From DQ towards DQG, one inequality at a time: singlet H₂BAl with B–H1 at 2.1 Å, (4e, 6o)

The model geometry, chosen for the singlet, is planar C2v, with these bond lengths in Å: Al–B 2.24; each B–H 1.22. Angle: H1–B–H2 113°. From there B–H1 is set to 2.1 Å, the pieces moving rigidly. H is the Coulomb Hamiltonian of 4 electrons in the 6 natural orbitals of a ¹A′ CASSCF/cc-pVDZ solution, with 8 inner orbitals (7 a′, 1 a″) kept full. This finite model is defined by its integrals in double precision, and its lower bounds say nothing about the continuum.

Orbitals (Cs labels; main atomic weights; outer means beyond the valence shells):
1 (a′): mixed; Al 3s 54%, H1 1s 15%, Al 3p 13%
2 (a′): σ(B–H1); H1 1s 41%, B 2p 24%, Al 3s 22%
3 (a′): σ*(B–H1); H1 1s 43%, B 2p 40%
4 (a″): Al 3pπ
5 (a′): Al 3p
6 (a″): outer

The determinant Φ with occupations |220000⟩ lies at −267.5717 hartree. E is H's lowest singlet eigenvalue, in millihartree (mEh) from there, and −E will be called the correlation energy. Starting from the DQ lower bound, how much does each short violated inequality of type G buy?

Energy bounds are rounded outwards (lower ones down, upper ones up). The gaps and percentages that follow come from the printed numbers.

⟨H⟩ is linear in the one- and two-electron density matrices (the moments), so its minimum under conditions that every state obeys is a lower bound, here certified in interval arithmetic. The minimizing moments are called the optimum. With annihilators a, occupations n = a†a and their total N, ⟨B†B⟩ ≥ 0 for any linear combination B of monomials aa (D), a†a† (Q) or a†a (G). The moments are spin-invariant, and obey the sum rules ⟨X(N − 4)⟩ = ⟨XS_z⟩ = 0 for X = 1 or a†a.

Full CI (57 ¹A′ functions) gives a state Ψ with the leading weights |220000⟩ 0.869, |202000⟩ 0.034, |112000⟩ 0.023, |110200⟩ 0.014, |020200⟩ 0.014, |020020⟩ 0.012 and occupations 1.873, 1.855, 0.139, 0.068, 0.063, 0.002. Ψ proves E ≤ −72.795 and is numerically exact, so a lower bound's gap to that is its own slack. DQ gives E ≥ −107.4, a gap of 48% of the correlation energy, and DQG gives E ≥ −73.266 (0.65%, in 0.06 s). Each step below finds a few monomials that expose a violation in the last optimum, imposes the condition on all their combinations (a small block of its matrix), and minimizes again. Progress is given as a share of the way from DQ to DQG. Moments are uncertified, and those of the DQ optimum include the occupations 1.151, 1.017, 0.929, 0.289, 0.613, 0.001.

Step 1. The optimum violates G on orbitals 1 [mixed], 3 [σ*(B–H1)] and 5 [Al 3p]. Take B₁ = a†₁↑a₁↓ and B₂ = a†₃↑a₅↓.
rounded mean of | Ψ | DQ
B₁†B₁ = (1−n₁↑)n₁↓ = n₁↓ − n₁↑n₁↓ | 0.027 | 0.130
B₂†B₂ = (1−n₃↑)n₅↓ = n₅↓ − n₃↑n₅↓ | 0.027 | −0.006
B₁†B₂ = a†₁↓a₁↑a†₃↑a₅↓ = a†₁↓a†₃↑a₅↓a₁↑ | 0.001 | −0.144
The last column's −0.006 for B₂ is already impossible, and the cross term makes it worse. For B = B₁ + B₂, ⟨B†B⟩ = 0.130 − 0.006 − 2×0.144 = −0.164, against 0.056 in Ψ. Then E ≥ −106.9, up by 0.5, and 1.5% of the way.

Step 2. The optimum violates G on orbitals 1 [mixed], 2 [σ(B–H1)] and 3 [σ*(B–H1)]. Take B₁ = a†₂↑a₃↓ and B₂ = a†₁↑a₃↓.
rounded mean of | Ψ | after step 1
B₁†B₁ = (1−n₂↑)n₃↓ = n₃↓ − n₂↑n₃↓ | 0.051 | 0.194
B₂†B₂ = (1−n₁↑)n₃↓ = n₃↓ − n₁↑n₃↓ | 0.023 | 0.077
B₁†B₂ = −n₃↓a†₁↑a₂↑ | −0.028 | −0.299
In the last column the cross term's size exceeds the Cauchy–Schwarz limit √(0.194×0.077) = 0.122. For B = B₁ + B₂, ⟨B†B⟩ = 0.194 + 0.077 − 2×0.299 = −0.327, against 0.018 in Ψ. Then E ≥ −106.2, up by 0.7, and 3.5% of the way.

Step 3. The optimum violates G on orbitals 1 [mixed] and 2 [σ(B–H1)]. Take B₁ = a†₂↓a₁↓ and B₂ = a†₁↑a₂↑.
rounded mean of | Ψ | after step 2
B₁†B₁ = n₁↓(1−n₂↓) = n₁↓ − n₁↓n₂↓ | 0.068 | 0.164
B₂†B₂ = (1−n₁↑)n₂↑ = n₂↑ − n₁↑n₂↑ | 0.059 | 0.104
B₁†B₂ = a†₁↓a₂↓a†₁↑a₂↑ = a†₁↑a†₁↓a₂↓a₂↑ | 0.027 | −0.228
In the last column the cross term's size exceeds the Cauchy–Schwarz limit √(0.164×0.104) = 0.131. For B = B₁ + B₂, ⟨B†B⟩ = 0.164 + 0.104 − 2×0.228 = −0.188, against 0.181 in Ψ. Then E ≥ −105.2, up by 1.0, and 6.4% of the way.

Step 4. The optimum violates G on orbitals 1 [mixed], 2 [σ(B–H1)], 3 [σ*(B–H1)] and 5 [Al 3p]. Take B₁ = a†₂↑a₁↓, B₂ = a†₁↑a₂↓ and B₃ = a†₃↑a₅↓.
rounded mean of | Ψ | after step 3
B₁†B₁ = n₁↓(1−n₂↑) = n₁↓ − n₁↓n₂↑ | 0.041 | 0.363
B₂†B₂ = (1−n₁↑)n₂↓ = n₂↓ − n₁↑n₂↓ | 0.032 | 0.269
B₃†B₃ = (1−n₃↑)n₅↓ = n₅↓ − n₃↑n₅↓ | 0.027 | 0.093
B₁†B₂ = a†₁↓a₂↑a†₁↑a₂↓ = −a†₁↑a†₁↓a₂↓a₂↑ | −0.027 | 0.285
B₁†B₃ = a†₁↓a₂↑a†₃↑a₅↓ = a†₁↓a†₃↑a₅↓a₂↑ | −0.002 | 0.129
B₂†B₃ = a†₂↓a₁↑a†₃↑a₅↓ = a†₂↓a†₃↑a₅↓a₁↑ | 0.001 | −0.127
For B = B₁ − B₂ − B₃, the last column gives ⟨B†B⟩ = 0.363 + 0.269 + 0.093 − 2×0.285 − 2×0.129 − 2×0.127 = −0.357, against 0.160 in Ψ. Then E ≥ −103.2, up by 2.0, and 12% of the way.

Step 5. The optimum violates G on orbitals 1 [mixed], 2 [σ(B–H1)], 3 [σ*(B–H1)] and 5 [Al 3p]. Take B₁ = a†₃↑a₁↓, B₂ = a†₁↑a₅↓ and B₃ = a†₂↑a₅↓.
rounded mean of | Ψ | after step 4
B₁†B₁ = n₁↓(1−n₃↑) = n₁↓ − n₁↓n₃↑ | 0.890 | 0.254
B₂†B₂ = (1−n₁↑)n₅↓ = n₅↓ − n₁↑n₅↓ | 0.021 | 0.236
B₃†B₃ = (1−n₂↑)n₅↓ = n₅↓ − n₂↑n₅↓ | 0.012 | 0.083
B₁†B₂ = a†₁↓a₃↑a†₁↑a₅↓ = −a†₁↑a†₁↓a₅↓a₃↑ | −0.011 | −0.145
B₁†B₃ = a†₁↓a₃↑a†₂↑a₅↓ = a†₁↓a†₂↑a₅↓a₃↑ | −0.024 | 0.144
B₂†B₃ = −n₅↓a†₂↑a₁↑ | 0.013 | 0.138
For B = B₁ + B₂ − B₃, the last column gives ⟨B†B⟩ = 0.254 + 0.236 + 0.083 − 2×0.145 − 2×0.144 − 2×0.138 = −0.281, against 0.923 in Ψ. Then E ≥ −102.0, up by 1.2, and 16% of the way.

Step 6. The optimum violates G on orbitals 1 [mixed], 2 [σ(B–H1)] and 3 [σ*(B–H1)]. Take B₁ = n₃↓, B₂ = a†₂↓a₁↓ and B₃ = a†₁↑a₂↑.
rounded mean of | Ψ | after step 5
B₁†B₁ = n₃↓ | 0.069 | 0.442
B₂†B₂ = n₁↓(1−n₂↓) = n₁↓ − n₁↓n₂↓ | 0.068 | 0.308
B₃†B₃ = (1−n₁↑)n₂↑ = n₂↑ − n₁↑n₂↑ | 0.059 | 0.202
B₁†B₂ = n₃↓a†₂↓a₁↓ | 0.028 | 0.097
B₁†B₃ = n₃↓a†₁↑a₂↑ | 0.028 | 0.186
B₂†B₃ = a†₁↓a₂↓a†₁↑a₂↑ = a†₁↑a†₁↓a₂↓a₂↑ | 0.027 | −0.250
For B = B₁ − 2B₂ − 2B₃, the last column gives ⟨B†B⟩ = 0.442 + 4×0.308 + 4×0.202 − 4×0.097 − 4×0.186 − 8×0.250 = −0.650, against 0.569 in Ψ. Then E ≥ −97.9, up by 4.1, and 28% of the way.

Step 7. The optimum violates G on orbitals 1 [mixed], 2 [σ(B–H1)] and 4 [Al 3pπ]. Take B₁ = a†₁↑a₄↓ and B₂ = a†₂↑a₄↓.
rounded mean of | Ψ | after step 6
B₁†B₁ = (1−n₁↑)n₄↓ = n₄↓ − n₁↑n₄↓ | 0.023 | 0.047
B₂†B₂ = (1−n₂↑)n₄↓ = n₄↓ − n₂↑n₄↓ | 0.013 | −0.009
B₁†B₂ = −n₄↓a†₂↑a₁↑ | 0.015 | 0.065
The last column's −0.009 for B₂ is already impossible, and the cross term makes it worse. For B = B₁ − B₂, ⟨B†B⟩ = 0.047 − 0.009 − 2×0.065 = −0.092, against 0.006 in Ψ. Then E ≥ −96.9, up by 1.0, and 31% of the way.

Step 8. The optimum violates G on orbitals 1 [mixed], 2 [σ(B–H1)], 3 [σ*(B–H1)] and 5 [Al 3p]. Take B₁ = a†₁↑a₅↓, B₂ = a†₂↑a₅↓ and B₃ = a†₃↑a₅↓.
rounded mean of | Ψ | after step 7
B₁†B₁ = (1−n₁↑)n₅↓ = n₅↓ − n₁↑n₅↓ | 0.021 | 0.172
B₂†B₂ = (1−n₂↑)n₅↓ = n₅↓ − n₂↑n₅↓ | 0.012 | 0.071
B₃†B₃ = (1−n₃↑)n₅↓ = n₅↓ − n₃↑n₅↓ | 0.027 | 0.046
B₁†B₂ = −n₅↓a†₂↑a₁↑ | 0.013 | 0.104
B₁†B₃ = −n₅↓a†₃↑a₁↑ | 0.000 | 0.081
B₂†B₃ = −n₅↓a†₃↑a₂↑ | 0.000 | −0.077
For B = B₁ − B₂ − B₃, the last column gives ⟨B†B⟩ = 0.172 + 0.071 + 0.046 − 2×0.104 − 2×0.081 − 2×0.077 = −0.235, against 0.034 in Ψ. Then E ≥ −96.5, up by 0.4, and 32% of the way.

Step 9. The optimum violates G on orbitals 1 [mixed], 2 [σ(B–H1)] and 5 [Al 3p]. Take B₁ = a†₂↑a₁↓, B₂ = a†₁↑a₅↓ and B₃ = a†₂↑a₅↓.
rounded mean of | Ψ | after step 8
B₁†B₁ = n₁↓(1−n₂↑) = n₁↓ − n₁↓n₂↑ | 0.041 | 0.309
B₂†B₂ = (1−n₁↑)n₅↓ = n₅↓ − n₁↑n₅↓ | 0.021 | 0.191
B₃†B₃ = (1−n₂↑)n₅↓ = n₅↓ − n₂↑n₅↓ | 0.012 | 0.070
B₁†B₂ = a†₁↓a₂↑a†₁↑a₅↓ = −a†₁↑a†₁↓a₅↓a₂↑ | −0.001 | 0.102
B₁†B₃ = (1 − n₂↑)a†₁↓a₅↓ | 0.000 | −0.043
B₂†B₃ = −n₅↓a†₂↑a₁↑ | 0.013 | 0.106
For B = B₁ − 2B₂ + 3B₃, the last column gives ⟨B†B⟩ = 0.309 + 4×0.191 + 9×0.070 − 4×0.102 − 6×0.043 − 12×0.106 = −0.235, against 0.081 in Ψ. Then E ≥ −96.4, up by 0.1, and 32% of the way.

Step 10. The optimum violates G on orbitals 1 [mixed], 2 [σ(B–H1)] and 3 [σ*(B–H1)]. Take B₁ = a†₂↑a₃↓, B₂ = a†₁↑a₂↓ and B₃ = a†₁↑a₃↓.
rounded mean of | Ψ | after step 9
B₁†B₁ = (1−n₂↑)n₃↓ = n₃↓ − n₂↑n₃↓ | 0.051 | 0.290
B₂†B₂ = (1−n₁↑)n₂↓ = n₂↓ − n₁↑n₂↓ | 0.032 | 0.208
B₃†B₃ = (1−n₁↑)n₃↓ = n₃↓ − n₁↑n₃↓ | 0.023 | 0.069
B₁†B₂ = a†₃↓a₂↑a†₁↑a₂↓ = −a†₁↑a†₃↓a₂↓a₂↑ | −0.001 | 0.082
B₁†B₃ = −n₃↓a†₁↑a₂↑ | −0.028 | −0.127
B₂†B₃ = (1 − n₁↑)a†₂↓a₃↓ | 0.000 | 0.034
For B = B₁ − B₂ + 2B₃, the last column gives ⟨B†B⟩ = 0.290 + 0.208 + 4×0.069 − 2×0.082 − 4×0.127 − 4×0.034 = −0.034, against 0.065 in Ψ. Then E ≥ −96.4, with no visible gain.

Some later steps, taken in the same way:
step | type | the block's lowest eigenvalue | E ≥ | of the way | gap over −E
15 | G | −0.00033 | −96.1 | 33% | 32%
19 | G | −0.000008 | −96.1 | 33% | 32%

At step 10, withdrawing the block of step 1, 2, 3, 4, 5, 6, 7, 8, 9 or 10 would cost under 0.1, under 0.1, under 0.1, 0.6, 1.9, 4.3, 1.3, 0.2, 0.1 or under 0.1 mEh. After step 19 the search finds nothing more to add. After step 19, the whole matrix still has an eigenvalue of −0.55 in G.